A sum of squares for a multi-spin Ising model in a transverse field on an open chain of six sites

Each site has a spin ½ with Pauli matrices X, Y, Z, and a string is a product of these. Enclose the lowest eigenvalue E₀ of
  (a) H = −Z₃Z₄Z₅ − Z₁Z₂Z₃ − Z₂Z₃Z₄ − Z₄Z₅Z₆ − 2X₁ − X₂ − 2X₃ − 2X₄ − X₅ − 2X₆
  (b) H = Z₃Z₄Z₅ + Z₁Z₂Z₃ + Z₂Z₃Z₄ + Z₄Z₅Z₆ − 2X₁ − 2X₂ − 2X₃ − 2X₄ − 2X₅ − 2X₆

Bounds are rounded outwards (lower ones down, upper ones up). Unless stated otherwise, percentages come from the rounded numbers as printed.

(a) Giving each term its own lowest eigenvalue, E₀ ≥ −14. The aim is to write the energy as a constant plus squares A†A, whose means cannot be negative. H is unchanged by the site permutation (1 6)(2 5)(3 4). Average the ground state over the group that this generates, and write ≃ between operators that then have equal means. Then H ≃ −2Z₂Z₃Z₄ − 2Z₁Z₂Z₃ − 4X₁ − 2X₂ − 4X₃. In A†A, two strings with real coefficients leave a cross term only if they commute, and a relative factor i reverses that. Take
  A₁ = 8 − 3Z₄Z₅Z₆ − 8X₅ − 2iY₃Z₄Z₅ − Z₂Z₅
    A₁†A₁ = 142 − 48Z₄Z₅Z₆ − 128X₅ − 16Z₂Z₅ + 6Z₂Z₄Z₆ + 32Y₃Z₄Y₅ ≃ 142 − 48Z₁Z₂Z₃ − 128X₂ − 16Z₂Z₅ + 6Z₁Z₃Z₅ + 32Y₂Z₃Y₄
  A₂ = 9 − 2Z₃Z₄Z₅ − 2Z₂Z₃Z₄ − 8X₄ + iY₂Z₃Z₄
    A₂†A₂ = 154 − 36Z₃Z₄Z₅ − 36Z₂Z₃Z₄ − 144X₄ + 8Z₂Z₅ − 4X₂ − 16Y₂Z₃Y₄ ≃ 154 − 72Z₂Z₃Z₄ − 144X₃ + 8Z₂Z₅ − 4X₂ − 16Y₂Z₃Y₄
  A₃ = 1 − 3Z₄Z₅Z₆ + 3iZ₄Z₅Y₆
    A₃†A₃ = 19 − 6Z₄Z₅Z₆ − 18X₆ ≃ 19 − 6Z₁Z₂Z₃ − 18X₁
Let W = A₁†A₁ + 2A₂†A₂ + 16A₃†A₃, and compare it with the energy term by term:
operator | coefficient in W | in 72H
Z₂Z₃Z₄ | 2·(−72) = −144 | −144
Z₁Z₂Z₃ | −48 + 16·(−6) = −144 | −144
X₁ | 16·(−18) = −288 | −288
X₂ | −128 + 2·(−4) = −136 | −144
X₃ | 2·(−144) = −288 | −288
Z₂Z₅ | −16 + 2·8 = 0 | 0
Z₁Z₃Z₅ | 6 | 0
Y₂Z₃Y₄ | 32 + 2·(−16) = 0 | 0
1 | 142 + 2·154 + 16·19 = 754 | 0
So 72H ≃ W − 754 − 8X₂ − 6Z₁Z₃Z₅. As ⟨W⟩ ≥ 0 and no string's mean exceeds 1 in size, E₀ ≥ (−754 − 8 − 6)/72 = −32/3 ≥ −10.6667.

For an upper bound, start from the state with X₁ = X₂ = X₃ = X₄ = X₅ = X₆ = 1. With c = cos θ and s = sin θ, U = exp(iθG/2) has U†PU = cP + i·sPG if P anticommutes with G. Apply U in turn for
  G = Y₄Z₅Z₆, c₁ = 40/41, s₁ = 9/41
  G = Y₃Z₄Z₅, c₂ = 40/41, s₂ = 9/41
  G = Y₂Z₃Z₄, c₃ = 40/41, s₃ = 9/41
  G = Y₁Z₂Z₃, c₄ = 40/41, s₄ = 9/41
Only products of the fixed strings have nonzero means in the starting state, so ⟨Z₃Z₄Z₅⟩ = s₂ = 9/41, ⟨Z₁Z₂Z₃⟩ = s₄ = 9/41, ⟨Z₂Z₃Z₄⟩ = s₃ = 9/41, ⟨Z₄Z₅Z₆⟩ = s₁ = 9/41, ⟨X₁⟩ = c₄ = 40/41, ⟨X₂⟩ = c₃c₄ = 1600/1681, ⟨X₃⟩ = c₂c₃c₄ = 64000/68921, ⟨X₄⟩ = c₁c₂c₃ = 64000/68921, ⟨X₅⟩ = c₁c₂ = 1600/1681, ⟨X₆⟩ = c₁ = 40/41. This gives ⟨H⟩ = −9/41 − 9/41 − 9/41 − 9/41 − 2·(40/41) − 1600/1681 − 2·(64000/68921) − 2·(64000/68921) − 1600/1681 − 2·(40/41) ≤ −10.3985.

Hence −10.6667 ≤ E₀ ≤ −10.3985, a gap of 2.6% of the trial energy's depth below the spectrum's mean (at 0). Numerically (uncertified) E₀ ≈ −10.4131, so the lower bound has 95% of the slack. Of the unrounded lower bound's slack in the ground state, in shares rounded to add up, the squares in turn hold 14%, 38%, 14%, and the leftover terms 34%.

(b) Term by term, E₀ ≥ −16. Average as before. Then H ≃ 2Z₂Z₃Z₄ + 2Z₁Z₂Z₃ − 4X₁ − 4X₂ − 4X₃. Take
  A₁ = 3 + 5Z₄Z₅Z₆ − X₄ − X₅ − 5iZ₄Z₅Y₆
    A₁†A₁ = 61 + 30Z₄Z₅Z₆ − 6X₄ − 6X₅ − 50X₆ + 2X₄X₅ + 10Y₄Z₅Y₆ + 10Z₄Y₅Y₆ ≃ 61 + 30Z₁Z₂Z₃ − 6X₃ − 6X₂ − 50X₁ + 2X₂X₃ + 10Y₁Z₂Y₃ + 10Y₁Y₂Z₃
  A₂ = 5 + Z₂Z₃Z₄ − 5X₄ + iZ₃Z₄Y₅ + iZ₄Z₅Y₆
    A₂†A₂ = 53 + 10Z₂Z₃Z₄ − 50X₄ − 10Z₃Y₄Y₅ − 10Y₄Z₅Y₆ ≃ 53 + 10Z₂Z₃Z₄ − 50X₃ − 10Y₂Y₃Z₄ − 10Y₁Z₂Y₃
  A₃ = 5 + 2Z₃Z₄Z₅ − 5X₅ − iZ₃Y₄Z₅ + iZ₄Z₅Y₆
    A₃†A₃ = 56 + 20Z₃Z₄Z₅ − 50X₅ − 4X₄ + 10Z₃Y₄Y₅ − 10Z₄Y₅Y₆ ≃ 56 + 20Z₂Z₃Z₄ − 50X₂ − 4X₃ + 10Y₂Y₃Z₄ − 10Y₁Y₂Z₃
Let W = A₁†A₁ + A₂†A₂ + A₃†A₃:
operator | in W | in 15H
Z₂Z₃Z₄ | 10 + 20 = 30 | 30
Z₁Z₂Z₃ | 30 | 30
X₁ | −50 | −60
X₂ | −6 − 50 = −56 | −60
X₃ | −6 − 50 − 4 = −60 | −60
X₂X₃ | 2 | 0
Y₁Z₂Y₃ | 10 − 10 = 0 | 0
Y₁Y₂Z₃ | 10 − 10 = 0 | 0
Y₂Y₃Z₄ | −10 + 10 = 0 | 0
1 | 61 + 53 + 56 = 170 | 0
So 15H ≃ W − 170 − 10X₁ − 4X₂ − 2X₂X₃. Thus E₀ ≥ (−170 − 10 − 4 − 2)/15 = −62/5 = −12.4.

For an upper bound, take these blocks side by side (unnormalized, with Z = 1 on ↑):
  |↑↑⟩ + |↑↓⟩ + |↓↑⟩ + |↓↓⟩ on sites 1 and 2, with ⟨X₁⟩ = ⟨X₂⟩ = 1, ⟨Z₂⟩ = ⟨Z₁Z₂⟩ = 0
  5|↑↑↑⟩ + 6|↑↑↓⟩ + 6|↑↓↑⟩ + 5|↑↓↓⟩ + 6|↓↑↑⟩ + 5|↓↑↓⟩ + 5|↓↓↑⟩ + 6|↓↓↓⟩ on sites 3, 4 and 5, with ⟨X₃⟩ = ⟨X₄⟩ = ⟨X₅⟩ = 60/61, ⟨Z₃⟩ = ⟨Z₃Z₄⟩ = ⟨Z₄Z₅⟩ = 0, ⟨Z₃Z₄Z₅⟩ = −11/61
  |↑⟩ + |↓⟩ on site 6, with ⟨X₆⟩ = 1, ⟨Z₆⟩ = 0
A term's mean is the product of its parts' means in the blocks. This gives ⟨H⟩ = −11/61 − 2 − 2 − 2·(60/61) − 2·(60/61) − 2·(60/61) − 2 = −737/61 ≤ −12.0819.

Hence −12.4 ≤ E₀ ≤ −12.0819, a gap of 2.6% of the trial energy's depth below the spectrum's mean (at 0). Numerically E₀ ≈ −12.3392, so the upper bound has 81% of the slack. The squares hold 29%, 17%, 21%, and the leftover terms 33%.